A particle in an octomino

A · B C D
E F G · H

A to H are unit squares. Bound the lowest eigenvalue λ of the continuum −∇² in the lettered region, with ψ = 0 on its walls. How much does λ rise when one square is removed?

Bounds, including those on each rise, are rounded outwards (lower ones down, upper ones up). Gaps and rises come from the printed bounds.

Enlarging the region lowers λ, so the enclosing 5×2 box gives λ ≥ π²(1/25 + 1/4) ≥ 2.862. Rounding it into a disc of the same area 8 also lowers it (Faber–Krahn), so λ ≥ 2.4048²π/8 ≥ 2.271. Along a wall-to-wall chord of length ℓ, the kinetic energy is at least π²/ℓ² per unit probability. Summed over the axis-parallel chords through a point, 1/ℓ² is 1/9 + 1/4 = 13/36 in B, D, E and G; 1/9 + 1 = 10/9 in C and F; 1/4 + 1 = 5/4 in A and H. So λ ≥ 13π²/36 ≥ 3.564.

The inscribed 3×1 rectangle BCD gives λ ≤ 10π²/9 ≤ 10.97. A better trial state mixes the normalized ground states of four rectangles, each extended by zero: u₁ on BCD (3×1, level 10.97), u₂ on EFG (3×1, level 10.97), u₃ on AE (1×2, level 12.34) and u₄ on BG (1×2, level 12.34). Where they overlap, (∫uᵢuⱼ, ∫∇uᵢ·∇uⱼ) is (0.214, 0.767) for u₁u₄, u₂u₃ and u₂u₄. These are rounded to the safe side, and ψ = 6u₁ + 10u₂ + 4u₃ + 7u₄ has ∫ψ² ≥ 266.056 and ∫|∇ψ|² ≤ 2527.188, so λ ≤ 9.499.

Hersch's method gives each shared edge its own number p, and adds p∫ψ² over that edge to the energy on one side and −p∫ψ² on the other, which changes nothing in total. Each square then separates into intervals with these Robin coefficients at their ends (∞ at walls), and λ is at least the lowest square's level. The table gives each interval's two coefficients and its ground state, with rounded constants and coordinates measured within the square, and adds up the exact levels, each rounded down.

square | x ends: ground state | y ends: ground state | level ≥
A | (∞, ∞): sin(πx) | (−1.7, ∞): sinh(1.55(1−y)) | 9.86 − 2.42 = 7.44
B | (∞, 1.5): sin(2.17x) | (0, ∞): cos(πy/2) | 4.72 + 2.46 = 7.18
C | (−1.5, 0.1): cosh(1.61(1−x) + 0.062) | (∞, ∞): sin(πy) | −2.60 + 9.86 = 7.26
D | (−0.1, ∞): sin(1.50(1−x)) | (1.7, ∞): sin(2.22(1−y)) | 2.26 + 4.94 = 7.20
E | (∞, −0.1): sin(1.50x) | (∞, 1.7): sin(2.22y) | 2.26 + 4.94 = 7.20
F | (0.1, −1.5): cosh(1.61x + 0.062) | (∞, ∞): sin(πy) | −2.60 + 9.86 = 7.26
G | (1.5, ∞): sin(2.17(1−x)) | (∞, 0): sin(πy/2) | 4.72 + 2.46 = 7.18
H | (∞, ∞): sin(πx) | (∞, −1.7): sinh(1.55y) | 9.86 − 2.42 = 7.44

Hence λ ≥ 7.18, set by B and G. Subdividing tightens this. Each row below uses the optimal p on its grid for the lower bound, and Rayleigh–Ritz with piecewise biquadratic functions for the upper one. Graded parts grow as 1:3:5:… from both ends.

parts per side | numbers p | functions | lower | upper | gap/upper | time
1 | 7 | 15 | 7.22 | 8.69 | 17% | 8 ms
2 equal | 46 | 93 | 7.72 | 8.54 | 9.6% | 20 ms
4 equal | 220 | 441 | 8.09 | 8.46 | 4.4% | 30 ms
8 equal | 952 | 1905 | 8.27 | 8.44 | 2.0% | 0.1 s
8 graded | 952 | 1905 | 8.339 | 8.422 | 0.99% | 0.1 s
16 graded | 3952 | 7905 | 8.395 | 8.420 | 0.30% | 0.5 s

The certificate's 7.18 closes 74% of the gap between the chords' 3.564 and the upper bound 8.420.

Removing a square can only raise λ. The same method encloses the new level, here for four of the squares, beside the (uncertified) probability that it held before. Rises are measured from [8.395, 8.420].

removed | probability | lower | upper | rise
A | 0.8% | 8.428 | 8.469 | 0.095% to 0.89%
B, which cuts off CDH | 33% | 9.380 | 9.407 | 11% to 13%
C, which cuts off DH | 13% | 9.014 | 9.044 | 7.0% to 7.8%
D, which cuts off H | 4.1% | 8.481 | 8.522 | 0.72% to 1.6%